Lehmann's bounds on three ¹A₁ levels of CH₂⁶⁺ (equilateral triangle, R = 0.6 bohr)

Two electrons move in the continuum around fixed nuclei: C, H(1) and H(2) form an equilateral triangle of side R, where R = 0.6. In atomic units Ĥ = h₁ + h₂ + 1/r₁₂, with h = −∇²/2 − 6/r_C − 1/r_H(1) − 1/r_H(2). Energies omit the nuclear repulsion, 1/0.6 + 2·6/0.6 ≈ 21.667. The point group is C2v, with C at (0, 0, 0.13), H(1) at (0, 0.30, −0.39) and H(2) at (0, −0.30, −0.39). In the sector ¹A₁ (totally symmetric), the levels are E₀ ≤ E₁ ≤ …, with each multiplet counted once. Enclose the lowest few together.

Energy bounds are rounded outwards (lower ones and ρ down, upper ones up), and certified gaps are rounded up. Heights above E₀ and their percentages come from the printed bounds.

The states of h below −1.6 are counted by the eigenvalues above 1 of its Birman–Schwinger kernel. Expanding that in 1950 Sturmians, with a bound on the rest, shows that eigenvalue number 31 is at most 0.907, so there are only 30: 13×a₁ + 7×b₂ + 7×b₁ + 3×a₂. Gaussian orbitals |i⟩ approximate those, and 6×a₁ + 3×b₁ + 3×b₂ + a₂ more allow for correlation. Bounds on their residuals prove h ≥ Σ eᵢ|i⟩⟨i| − 1.6(1 − P), where P projects on all 43. These are the main ones used below, with their radius about the centre of charge, their mean inverse distance from each kind of centre (which shows where they sit) and their e:

orbital | √⟨r²⟩ | ⟨1/r_C⟩ | ⟨1/r_H(1)⟩ | e
1a₁ | 0.310 | 5.99 | 1.71 | −21.367
2a₁ | 0.709 | 1.87 | 2.15 | −8.332
3a₁ | 1.0 | 1.64 | 0.95 | −6.315
4a₁ | 1.5 | 0.92 | 0.97 | −3.683
5a₁ | 1.6 | 0.85 | 0.87 | −3.570
6a₁ | 1.5 | 0.85 | 0.82 | −3.450
7a₁ | 2.1 | 0.77 | 0.54 | −3.019

Without repulsion a configuration has its bare energy, the sum of its e. A state with an electron outside P is only known to lie above −21.367 − 1.6 = −22.967, a ceiling on every bound from these orbitals. Bazley's projection restores part of the repulsion: by Cauchy–Schwarz, 1/r₁₂ is at least the operator that is (Q r₁₂ Q)⁻¹ on a set Q of configurations and 0 elsewhere, so that replacement lowers every level.

Alone in Q, a configuration is lifted by 1/⟨r₁₂⟩, which is less than its true ⟨1/r₁₂⟩, while the others stay at their bare energies. The lowest few are:

sector | configuration | bare | ⟨r₁₂⟩ | bare + 1/⟨r₁₂⟩ | ⟨1/r₁₂⟩
¹A₁ | (1a₁)² | −21.367 − 21.367 = −42.734 | 0.3647 | −39.99 | 3.75
¹A₁ | 1a₁ 2a₁ | −21.367 − 8.332 = −29.699 | 0.7276 | −28.32 | 1.88
¹A₁ | 1a₁ 3a₁ | −21.367 − 6.315 = −27.682 | 0.9018 | −26.57 | 1.56
¹A₁ | 1a₁ 4a₁ | −21.367 − 3.683 = −25.050 | 1.472 | −24.37 | 0.916
¹A₁ | 1a₁ 5a₁ | −21.367 − 3.570 = −24.937 | 1.495 | −24.27 | 0.845
¹A₁ | 1a₁ 6a₁ | −21.367 − 3.450 = −24.817 | 1.393 | −24.10 | 0.851
¹A₁ | 1a₁ 7a₁ | −21.367 − 3.019 = −24.386 | 1.916 | −23.86 | 0.744

That projection supplies a ρ ≤ Eₙ. Take the lowest n Ritz functions ψ of K correlated Gaussians, with upper bounds λ and residuals r = (Ĥ − λ)ψ. If their matrix of (Ĥ − x)(Ĥ − ρ) has k negative eigenvalues, then at least k levels lie between x and ρ, so Eₙ₋ₖ > x. That is Lehmann's bound. Even with half its kinetic energy, h is certified to stay above −41. So with T the electrons' kinetic energy and any s > 0, Ĥ + c ≥ (T + s)/2 for c = 82 + s/2. Dividing the product by Ĥ + c gives a weighted bound, in which (ρ + c)μ takes the place of ‖r‖² when x is near λ, for a certified μ ≥ 2⟨r|(T + s)⁻¹|r⟩. For comparison, "one by one" estimates the gap from applying that to single functions from the top down, each taking as its ρ the better of the result for the level above and Bazley's bound on it.

¹A₁ has 19·20/2 (a₁⊗a₁) + 10·11/2 (b₂⊗b₂) + 10·11/2 (b₁⊗b₁) + 4·5/2 (a₂⊗a₂) = 310 configurations. With Q made from the lowest orbitals:

orbitals | size of Q | E₀ ≥ | E₁ ≥ | E₂ ≥ | E₃ ≥
1 | 1 | −39.992 | −29.699 | −27.682 | −25.050
2 | 3 | −39.939 | −28.287 | −27.682 | −25.050
3 | 4 | −39.934 | −28.284 | −27.682 | −25.050
4 | 5 | −39.929 | −28.282 | −27.682 | −25.050
6 | 10 | −39.872 | −28.277 | −26.519 | −25.050
9 | 21 | −39.858 | −28.220 | −26.514 | −24.817
13 | 34 | −39.854 | −28.218 | −26.514 | −24.386
30 | 153 | −39.826 | −28.198 | −26.450 | −24.330
36 | 223 | −39.729 | −28.110 | −26.372 | −24.273
43 | 310 | −39.384 | −27.999 | −26.279 | −24.235

Take n = 3, ρ = −24.235, s = 20 and c = 92. In brackets is each Ritz value's gap to its weighted lower bound, with both rounded outwards:

K | λ₀ | λ₁ | λ₂ | seconds
12 | −39.044 (1.140) | −27.667 (9.754) | −26.046 (9.027) | 0.7
24 | −39.120 (0.205) | −27.877 (1.826) | −26.199 (2.062) | 1.6
48 | −39.135 (0.026) | −27.916 (0.205) | −26.228 (0.259) | 4.1
96 | −39.1378 (0.0026) | −27.920 (0.022) | −26.231 (0.032) | 13
192 | −39.13804 (0.00026) | −27.9207 (0.0026) | −26.2317 (0.0038) | 44
384 | −39.138057 (0.000045) | −27.92081 (0.00051) | −26.23183 (0.00062) | 160

At K = 384, the certified gaps compare with the estimates from the matrix's diagonal alone:

level | ‖r‖²/(ρ − λ) | unweighted gap | μ(ρ + c)/(ρ − λ) | weighted gap | one by one
E₀ | 6.03/14.903057 ≈ 0.40 | 0.41 | 9.60×10⁻⁶·67.765/14.903057 ≈ 4.4×10⁻⁵ | 0.000045 | 5.5×10⁻⁵
E₁ | 5.64/3.68581 ≈ 1.5 | 1.6 | 2.70×10⁻⁵·67.765/3.68581 ≈ 0.00050 | 0.00051 | 0.0011
E₂ | 6.22/1.99683 ≈ 3.1 | 3.2 | 1.79×10⁻⁵·67.765/1.99683 ≈ 0.00061 | 0.00062 | 0.00061

level | leading configurations (uncertified) | best enclosure | height above E₀
E₀ | (1a₁)² 99% | [−39.138102, −39.138057] | —
E₁ | 1a₁ 2a₁ 97% | [−27.92132, −27.92081] | [11.216737, 11.217292] (±0.0025%)
E₂ | 1a₁ 3a₁ 96% | [−26.23245, −26.23183] | [12.905607, 12.906272] (±0.0026%)